Is there a gap in a qutrit chain with the moves 01 ↔ 10, 02 ↔ 20 and 21 ↔ 22?

Each site of an infinite chain has the states |0⟩, |1⟩, |2⟩, and H = Σhᵢ, where hᵢ acts on 2 consecutive sites as P₁ + P₂ + P₃, with orthogonal projectors on
P₁: |01⟩ + 2|10⟩
P₂: 2|02⟩ − |20⟩
P₃: 3|21⟩ − |22⟩
Bound Δ, the infimum of the positive spectrum over all finite defects and domain walls between zero-energy states.

All bounds are rounded outwards (lower ones down, upper ones up).

The moves conserve the count N(1) + N(2). Up to period 3, the repeating patterns on which no term acts are 0 and 1.

Upper bounds. H maps a finite defect in such patterns only to other shapes and positions of it, and any positive level among these is at least Δ (z is the Bloch phase per step, tried at ±1). A search of hundreds of defects for low levels gave these examples:
- …000 1 000… only hops, in steps of 1. On it 5H = 5 + 2z + 2z⁻¹. At z = −1 this is 1/5.
- …000 112 000… reaches more than 1000 shapes. Keeping 3, 10, 40, 200, 1000 of them, always adding the narrowest neighbour (widths up to 4, 6, 11, 22, 47), and minimizing ⟨H²⟩/⟨H⟩, which ignores zero modes, gives Δ ≤ 0.399, 0.202, 0.0233, 0.0223, 0.0223, the last at z = 1.

On 3 sites, h₁+h₂ splits the strings on which it acts into connected classes:
001 010 100 (and 2 more with this spectrum): [[1,2,0], [2,5,2], [0,2,4]]/5, eigenvalues 0, 3/5, 7/5
012 102 120: [[1,2,0], [2,8,−2], [0,−2,1]]/5, eigenvalues 0, 1/5, 9/5
021 022 201 202 210 220: [[17,−3,−4,0,0,0], [−3,9,0,−4,0,0], [−4,0,4,0,4,0], [0,−4,0,10,0,−4], [0,0,4,0,17,−3], [0,0,0,−4,−3,3]]/10, characteristic polynomial 1250x⁶ − 7500x⁵ + 16575x⁴ − 16300x³ + 6741x² − 882x + 18, eigenvalues 0.0249, 0.184, 0.648, 1.35, …
121 122: [[9,−3], [−3,1]]/10, eigenvalues 0, 1
211 212 221 222: [[9,0,−3,0], [0,9,0,−3], [−3,0,10,−3], [0,−3,−3,2]]/10, characteristic polynomial x(x − 1)(10x² − 20x + 9), eigenvalues 0, (10 − √10)/10, 1, (10 + √10)/10

Lower bounds. Let εₘ be the least nonzero level of m consecutive terms with open ends. Terms more than 1 apart commute, so their products are ≥ 0, and ‖h‖ ≤ 1. Squaring the block and adding its translates, as Knabe did, then gives Δ ≥ (mεₘ − 1)/(m − 1), which no length below makes positive. A semidefinite program also looks for a γ for which H² − γH splits into positive m-term pieces and positive distant products, so Δ ≥ γ.
m | largest matrix | εₘ ≥ | in the class of | unknowns in the program | γ | seconds
2 | 6 | 0.0248 | 021 | 3 | fails (≈ −0.82) | 0.02
3 | 16 | 0.0239 | 0021 | 40 | fails (≈ −0.20) | 0.06
4 | 40 | 0.0105 | 01121 | 339 | fails (≈ −0.070) | 0.2
5 | 120 | 0.00275 | 011121 | 2700 | fails (≈ −0.026) | 8
6 | 336 | 0.000686 | 0111121 | – | not run | 0.2

So Δ ≤ 0.0223, and none of these lower bounds is positive.